Stark shift of fluoromethyl thiocyanate at 60 kV/cm

Treat fluoromethyl thiocyanate (SMILES N#CSCF), with the dihedral F–C–S–C near 180°, as a rigid rotor with principal axes a, b and c, ignoring nuclear spin and any torsion or inversion (whose tunnelling can average away a component of a real dipole). Its calculated dipole (B3LYP/def2-SVPD) is 2.45 D along the a axis, 0.28 D along the b axis and 0.07 D along the c axis. With no angular momentum about the field, a state is a function of the field's direction n = (x, y, z) in the frame (a, b, c). In GHz, with its rounded rotational constants, a coupling of 0.5034 per D·kV/cm and L = −i n×∇ on the unit sphere,

H = 13.8 L_x² + 2.1 L_y² + 1.84 L_z² − 74x − 8.5y − 2.1z.

Bound its lowest eigenvalue E, and how well 60 kV/cm orients the dipole. All claims are about this model, not about experiment.

Bounds, including derived ones and any figure marked "at least", are rounded outwards (lower ones down, upper ones up), and the field term's minimum is rounded down. Gaps and percentages come from the printed bounds.

The field term alone gives E ≥ −74.5162. To use the kinetic energy, take Barta's bound E ≥ min Hψ/ψ with ψ = exp(k·n). The linear part of this local energy is (3.94k_x − 74)x + (15.64k_y − 8.5)y + (15.9k_z − 2.1)z, and the rest is −13.8(n×k)_x² − 2.1(n×k)_y² − 1.84(n×k)_z². Cancelling the linear part, with k ≈ (18.8, 0.543, 0.132), proves E ≥ −745, worse than before. The better choice k = (3.9, 0.27, 0.068) has

Hψ/ψ ≈ −58.634x − 4.2772y − 1.0188z − 0.1438x² + 3.875xy + 1.1138xz − 28.0502y² + 0.5067yz − 32.947z².

Add 32.982(x² + y² + z² − 1), which is zero, and complete the squares:

32.84(x + 0.059y + 0.01696z − 0.8928)² + 4.817(y + 0.04577z − 0.08487)² + 0.01544(z + 0.422)² − 59.1929.

Done in exact fractions, this gives E ≥ −59.193.

From above, k = (4.3, 0.3, 0.07) has |⟨n⟩| = coth 2|k| − 1/(2|k|) = 0.8840183, with |k| = 4.311021, and energy (0.8840183/4.311021)(1.97·4.3² + 7.82·0.3² + 7.95·0.07² − 74·4.3 − 8.5·0.3 − 2.1·0.07). Hence E ≤ −58.181.

For a convergent ladder, keep the spherical harmonics up to J, and within the rest replace the field term by its minimum, about −74.5162. That lowers H and leaves only shell J + 1 coupled; higher shells lie above 1.84(J + 2)(J + 3) − 74.5162. At J = 0 the coupled levels solve E = −74²/[3(−70.58 − E)] − 8.5²/[3(−58.88 − E)] − 2.1²/[3(−58.62 − E)], and the bound is the least of all these.

J | lower | Ritz (upper) | gap/|E| | time
0 | −91 | 0 | 156% | 6 ms
1 | −85 | −41 | 76% | 5 ms
2 | −75 | −53 | 38% | 6 ms
3 | −63.6 | −57.0 | 11% | 8 ms
4 | −58.64 | −58.01 | 1.1% | 8 ms
5 | −58.225 | −58.182 | 0.074% | 10 ms
6 | −58.2023 | −58.1999 | 0.0041% | 10 ms
7 | −58.201247 | −58.201157 | 0.00015% | 20 ms
8 | −58.201215 | −58.201212 | 5.2×10⁻⁶% | 20 ms

So the exponentials miss E by 1.7% from below and 0.035% from above, and the ladder passes them at J = 4 and J = 5. Second-order perturbation theory, −(74²/3.94 + 8.5²/15.64 + 2.1²/15.9)/3 = −465, is too low by at least 400. Harmonic libration about the field, with quanta 16.59 and 18.34, gives half their sum less 74.5162, or −57.05, too high by at least 1.1. Taken alone, the dipole along a gives [−57.929, −57.928], the dipole along b gives [−1.4616, −1.4615] and the dipole along c gives [−0.092145, −0.092144]; their sum is too low by at least 1.2.

E is concave in the field, and its slope against the relative field is −√(74² + 8.5² + 2.1²)⟨cos⟩, for the angle between dipole and field. At 59.4 and 60.6 kV/cm it is at least −57.54341 and −58.85946, against at most −58.20121 midway. So (−57.54341 + 58.20121)/0.01 ≤ √(74² + 8.5² + 2.1²)⟨cos⟩ ≤ (−58.20121 + 58.85946)/0.01, and for fluoromethyl thiocyanate ⟨cos⟩ lies in [0.88276, 0.88337]. The last Ritz state has ⟨n⟩ = (0.882, 0.061, 0.015), uncertified, for a dipole along (0.993, 0.114, 0.028). The next eigenvalue of this H, 3.94 above E without a field, lies in [−30.85431, −30.85418] by the last row's matrices, which is 27.3469 to 27.3471 above it.

Gaps and ratios use the printed bounds unless stated. Intermediate decimals and uncertified values are each rounded from full precision, but the libration estimate uses the printed ones. The comparisons with E use the table's best bounds, which are tighter than the worked exponentials'.